Enclosing the natural occupation numbers of PCl⁻

PCl⁻ has a bond of 2.20 Å, with z pointing from P to Cl. Ĥ is the Coulomb Hamiltonian of 9 electrons (24 more are frozen) in 7 orbitals: 3π⁴ 9σ² 4π³ of Hartree–Fock (ROHF) in aug-cc-pVDZ, and the 2 virtual combinations with the largest summed exchange integrals with them. Its rounded integrals define a finite-basis problem, not the continuum one. Energies are in mEh, with totals counted from E(ROHF) = −800.250 Eh. The spin-averaged Fock levels are 3π −268/−265, 9σ −257 (60% on Cl), 4π −66/67 and 1δ 1163. Percentages are uncertified weights of orbitals on atoms and, below, of vectors in excitations i → a of the ROHF determinant (only the largest are listed).

ψ is the lowest of 124 ²B₂ states (in C₂v), and n₁ ≥ … ≥ n₇ are the eigenvalues of its spin-summed one-electron density matrix. Given sharp floors L under its energy and β under the next level, bound them from the energies E and occupations of trial states φ: configuration interaction truncated by excitation rank. Bounds are rounded outwards. Widths are taken from the printed bounds; other table entries, intermediate steps and diagnostics use unrounded values.

As an exception, sums of occupations come from their rounded bounds. The margin (±) from Weyl's inequality is rounded up.

The second ²B₂ level (99% 3π → 4π), rounded down, is β = 292. A verified Cholesky factorization of Ĥ − β plus a rank-one term proves that only ψ lies below it (this step needs the whole matrix, and is not timed below). A converged Temple bound gives L ≈ −25.12649. By Eckart, the angle between φ and ψ has sin²θ ≤ (E − L)/(β − L). Half of any orbital's occupation is a probability, sin²α, and no measurement separates two states by more than their angle, so α moves by at most θ. By min–max this holds for each n_k.

CISD lies 0.14837 above L, so θ ≤ arcsin √(0.14837/317.126) ≈ 0.02164. Its n₆ = 0.0106 has α = 0.0727, so ψ's lies between 2 sin²(0.0727 − θ) and 2 sin²(0.0727 + θ), in [0.005, 0.018]. Its n₄ = 1.9892 has α = 1.4974, so ψ's lies between 2 sin²(1.4974 − θ) and 2 sin²(1.4974 + θ), in [1.981, 1.995]. Weyl's inequality with the trace distance gives only n₆ = 0.0106 ± 0.0433, which does not even prove it positive. The last column divides by the uncertified true n₆ = 0.0108.
φ | dimension | ms to find φ | E − L | θ ≤ | true θ (uncertified) | n₄ of φ | of ψ | n₆ of φ | of ψ | width/n₆
ROHF | 1 | <0.1 | 25.1 | 0.286 | 0.10 | 2 | [1.841, 2] | 0 | [0, 0.159] | 15
CIS | 4 | 0.3 | 25.1 | 0.286 | 0.10 | 2.0000 | [1.840, 2] | 3×10⁻⁶ | [0, 0.160] | 15
CISD | 38 | 0.5 | 0.148 | 0.0217 | 0.0060 | 1.9892 | [1.981, 1.995] | 0.0106 | [0.005, 0.018] | 1.2
CISDT | 87 | 0.8 | 0.147 | 0.0216 | 0.0060 | 1.9892 | [1.982, 1.995] | 0.0106 | [0.005, 0.018] | 1.2

With CISDT's θ ≤ 0.0216:
occupation | φ's natural orbital | in φ | α | in ψ
n₁ | 91% 4π | 2.0000 | 1.5697 | [1.9989, 2]
n₂ | 100% 9σ | 1.9999 | 1.5656 | [1.9985, 2]
n₃ | 100% 3π | 1.9899 | 1.4995 | [1.982, 1.996]
n₄ | 91% 3π | 1.9892 | 1.4974 | [1.982, 1.995]
n₅ | 100% 4π | 0.9998 | 0.7853 | [0.956, 1.043]
n₆ | 100% 1δ | 0.0106 | 0.0727 | [0.005, 0.018]
n₇ | 100% 1δ | 0.0106 | 0.0727 | [0.005, 0.018]

The weak occupations, from n₆ on, add up to [0.010, 0.036], while 9 less the others gives [0.000, 0.083]. Between 0.02 and 1.98, a common rule for choosing active orbitals, lies n₅, and provably no others. Lowering L by 0.1 would widen n₆ to [0.004, 0.021], by 1 to [0.0003, 0.0351] and by 10 to [0, 0.123].

Varying P–Cl, with new orbitals, CISDT gives:
P–Cl | E − L | β − L | θ ≤ | n₄ of φ | of ψ | n₆ of φ | of ψ
1.90 Å | 0.146 | 341 | 0.0207 | 1.9892 (3π) | [1.982, 1.995] | 0.0106 (1δ) | [0.005, 0.018]
2.20 Å | 0.147 | 317 | 0.0216 | 1.9892 (3π) | [1.982, 1.995] | 0.0106 (1δ) | [0.005, 0.018]
2.60 Å | 0.144 | 290 | 0.0224 | 1.9894 (3π) | [1.981, 1.995] | 0.0105 (1δ) | [0.005, 0.018]
3.00 Å | 0.140 | 264 | 0.0231 | 1.9895 (3π) | [1.981, 1.996] | 0.0104 (1δ) | [0.004, 0.019]